C–D stretches of bromoacetyl fluoride, deuterated, with 4 quanta

In bromoacetyl fluoride (SMILES O=C(F)CBr), with the dihedral Br–C–C–O near 120°, take 2 C–D bonds that share their C atom (with D in place of H), and no other motion. With Δrᵢ a bond's extension and Morse parameters a = (1.93, 1.94) Å⁻¹, let xᵢ = aᵢΔrᵢ ∈ ℝ, pᵢ = −i∂/∂xᵢ and yᵢ = 1 − exp(−xᵢ). Masses, angles and B3LYP/def2-SVP force constants, rounded, give in cm⁻¹

H = 36.4p₁² + 36.8p₂² − 3.76p₁p₂ + 37500y₁² + 36200y₂² + 130y₁y₂.

With eigenvalues E₀ ≤ E₁ ≤ … counted by multiplicity, enclose the cluster E₁₀ to E₁₄, in which the bonds share 4 quanta. All claims are about this model, not about experiment.

Bounds, including derived ones and the highest Ritz value, are rounded outwards (lower ones down, upper ones up), and the fraction paid for each cross term is rounded up. Percentages come from the printed numbers.

Uncoupled, the Morse levels are 2336.664(v + ½) − 36.4(v + ½)² for bond 1 and 2308.385(v + ½) − 36.8(v + ½)² for bond 2. In products of those states the cluster's diagonal energies are 10923.2 for |40⟩; 11112.9 for |31⟩; 11155.9 for |22⟩; 11052.3 for |13⟩; 10802.1 for |04⟩. Moving one quantum gives elements such as ⟨40|H|31⟩ = −101.6, ⟨31|H|22⟩ = −124.6, ⟨22|H|13⟩ = −124.5 and ⟨13|H|04⟩ = −101.4; for harmonic bonds 1 and 2 with a single quantum it would be −1.88·31.73 + 65/31.73 = −57.6, where 31.73 is the geometric mean of √(37500/36.4) and √(36200/36.8). The eigenvalues of this block are the usual local-mode estimate, and are not bounds.

To count levels, pay for each cross term out of its two squares (2|ab| ≤ a² + b²). That leaves 0.948 of the pᵢ² terms and 0.998 of the yᵢ² terms, so H is at least a sum of Morse oscillators with levels 2272.824(v + ½) − 34.5072(v + ½)² for bond 1 and 2245.317(v + ½) − 34.8864(v + ½)² for bond 2. It gives E₁₀ ≥ 10525.2, which is 230 too low. But it has just 15 states with at most 4 quanta, and the lowest of the others, |05⟩, proves E₁₅ ≥ 12421.7.

That is 1111 above the highest Ritz value in those 15 products, 11310.56, so Temple's inequality, with that Ritz vector's variance, gives E₁₄ ≥ 11287.37. For the other levels it would divide by spacings inside the cluster. Lehmann's method needs only the outer gap: if (H − λ)(H − 12421.7) is negative on a j-dimensional space, then E_(15−j) > λ. The table gives the distance between Lehmann's and Ritz's bounds before rounding (but with their floating-point margins), for three levels and for the widest in the cluster, which is also given relative to the cluster's spread of 549.

quanta in the basis | functions | E₀ | E₁₀ | E₁₄ | widest | widest/spread | time
≤ 4 | 15 | 7.9×10⁻⁵ | 11 | 23 | 23 | 4.2% | 20 ms
≤ 6 | 28 | 1.3×10⁻⁶ | 2.0 | 0.86 | 2.7 | 0.49% | 30 ms
≤ 8 | 45 | 3.5×10⁻⁷ | 0.021 | 0.025 | 0.032 | 0.0058% | 30 ms
≤ 10 | 66 | 4.1×10⁻⁷ | 0.00064 | 0.00062 | 0.00091 | 0.00017% | 40 ms

The best enclosures are 2303.45383 ≤ E₀ ≤ 2303.45384 and the following. The last column is the Ritz state's weight on products with all quanta in one bond, uncertified.

level | enclosure | block's eigenvalue | which is | weight
E₁₀ | [10755.2698, 10755.2706] | 10758.96 | too high | 0.83
E₁₁ | [10861.0359, 10861.0367] | 10864.89 | too high | 0.71
E₁₂ | [10980.3483, 10980.3493] | 10984.79 | too high | 0.29
E₁₃ | [11125.4330, 11125.4340] | 11129.72 | too high | 0.14
E₁₄ | [11304.2226, 11304.2233] | 11308.00 | too high | 0.02

The same calculation encloses the lower clusters. The lowest 2 levels of a cluster span [113.63, 113.64] with 1 quantum, [90.959, 90.960] with 2, [83.592, 83.593] with 3 and [105.76, 105.77] with 4.

Gaps and ratios use the printed bounds unless stated. Intermediate decimals and uncertified values are each rounded from full precision.